7 repelling beads joined by 11 springs

Classical beads a to g move in three dimensions. Each of the springs ab, af, bc, bg, cd, cf, cg, de, dg, ef, eg has the energy r²/2, and each of the 21 pairs of beads adds 1/r², r being their distance. Springs can cross. Enclose the lowest energy E₀.

Bounds are rounded outwards (lower ones down, upper ones up), the best c down, and energies in other dimensions up. Gaps come from the printed bounds.

For any w > 0, 1/r² ≥ m(w) − wr²/2 with m = √(2w), and equality at w = 2/r⁴. Giving each pair a weight w leaves Σ m(w) plus a quadratic form in the positions, with the matrix Ω = L − L(w), where L is the springs' graph Laplacian and L(w) that of the weights. So Ω ⪰ 0 proves E₀ ≥ Σ m(w).

Equal weights. The degrees are 2, 3, 4, 3, 3, 3, 4, and det(λ − L) = λ(λ⁶ − 22λ⁵ + 195λ⁴ − 888λ³ + 2181λ² − 2722λ + 1337). Its lowest nonzero root, 1.4325, must cover the eigenvalue 7w of L(w), so w = 0.2046 (rounded down) and E₀ ≥ 13.43.

Paths. There are 11, 9, 1 pairs at graph distances D = 1, 2, 3. Try w = c/D⁴. By Cauchy–Schwarz a pair's r² is at most D times the sum of r² along a shortest path, so it loads each spring there by c/D³, shared equally among such paths. The eight heaviest loads, divided by c, are
bg: 1 + (5/2)/8 + (1/4)/27 = 1.3218
cf ef: 1 + (7/3)/8 + (1/4)/27 = 1.3009
ab af: 1 + 2/8 + (1/2)/27 = 1.2685
eg: 1 + (11/6)/8 = 1.2292
bc: 1 + (3/2)/8 + (1/4)/27 = 1.1968
cd: 1 + (4/3)/8 + (1/2)/27 = 1.1852
de: 1 + (5/6)/8 + (1/4)/27 = 1.1134
cg: 1 + (5/6)/8 = 1.1042
Loads up to 1 keep Ω ⪰ 0, so c ≈ 0.757. The unrounded c gives m ≈ 1.2301, 0.3075, 0.1367 and E₀ ≥ 16.43. Testing Ω directly allows c = 0.8355, for 17.27.

Free weights. E is convex in the Gram matrix of the beads, so its minimum in 6 dimensions is easy to find, and its unrounded distances give the best w, here rounded down.
pairs | D | r | w | m
ab | 1 | 1.315 | 0.668 | 1.1559
af | 1 | 1.321 | 0.655 | 1.1446
bc | 1 | 1.266 | 0.777 | 1.2466
bg | 1 | 1.325 | 0.648 | 1.1384
cd | 1 | 1.286 | 0.73 | 1.2083
cf | 1 | 1.348 | 0.606 | 1.1009
cg | 1 | 1.189 | 1 | 1.4142
de | 1 | 1.243 | 0.836 | 1.2931
dg | 1 | 1.201 | 0.962 | 1.3871
ef | 1 | 1.356 | 0.592 | 1.0881
eg | 1 | 1.304 | 0.692 | 1.1764
ac | 2 | 1.875 | 0.161 | 0.5675
ae | 2 | 2.395 | 0.0607 | 0.3484
ag | 2 | 2.237 | 0.0798 | 0.3995
bd | 2 | 2.244 | 0.0789 | 0.3972
be | 2 | 2.179 | 0.0887 | 0.4212
bf | 2 | 1.746 | 0.215 | 0.6557
ce | 2 | 1.607 | 0.299 | 0.7733
df | 2 | 2.020 | 0.12 | 0.4899
fg | 2 | 1.826 | 0.18 | 0.6000
ad | 3 | 2.930 | 0.0271 | 0.2328
Ω has the diagonal 0.348, 0.524, 0.427, 0.246, 0.432, 0.632, 0.438, and exact elimination finds only the positive pivots 0.348, 0.208, 0.329, 0.005, 0.006, 0.0007. So E₀ ≥ 18.2391. Weights of 14 digits (<0.01 s) give 18.246419, and with the best of 150 descents in 3D,
18.246419 ≤ E₀ ≤ 18.246420.

Relative to the upper bound, the gap is 26% with equal weights, 10% with paths, 5.4% with the best c and under 0.0001% with free weights. The relaxed optimum spans 3 dimensions (numerically), with Σx² = 5.79, 2.40, 0.940 along its principal axes. The best energies found in 1D (26.7380) and in 2D (18.8916) obey the same bound.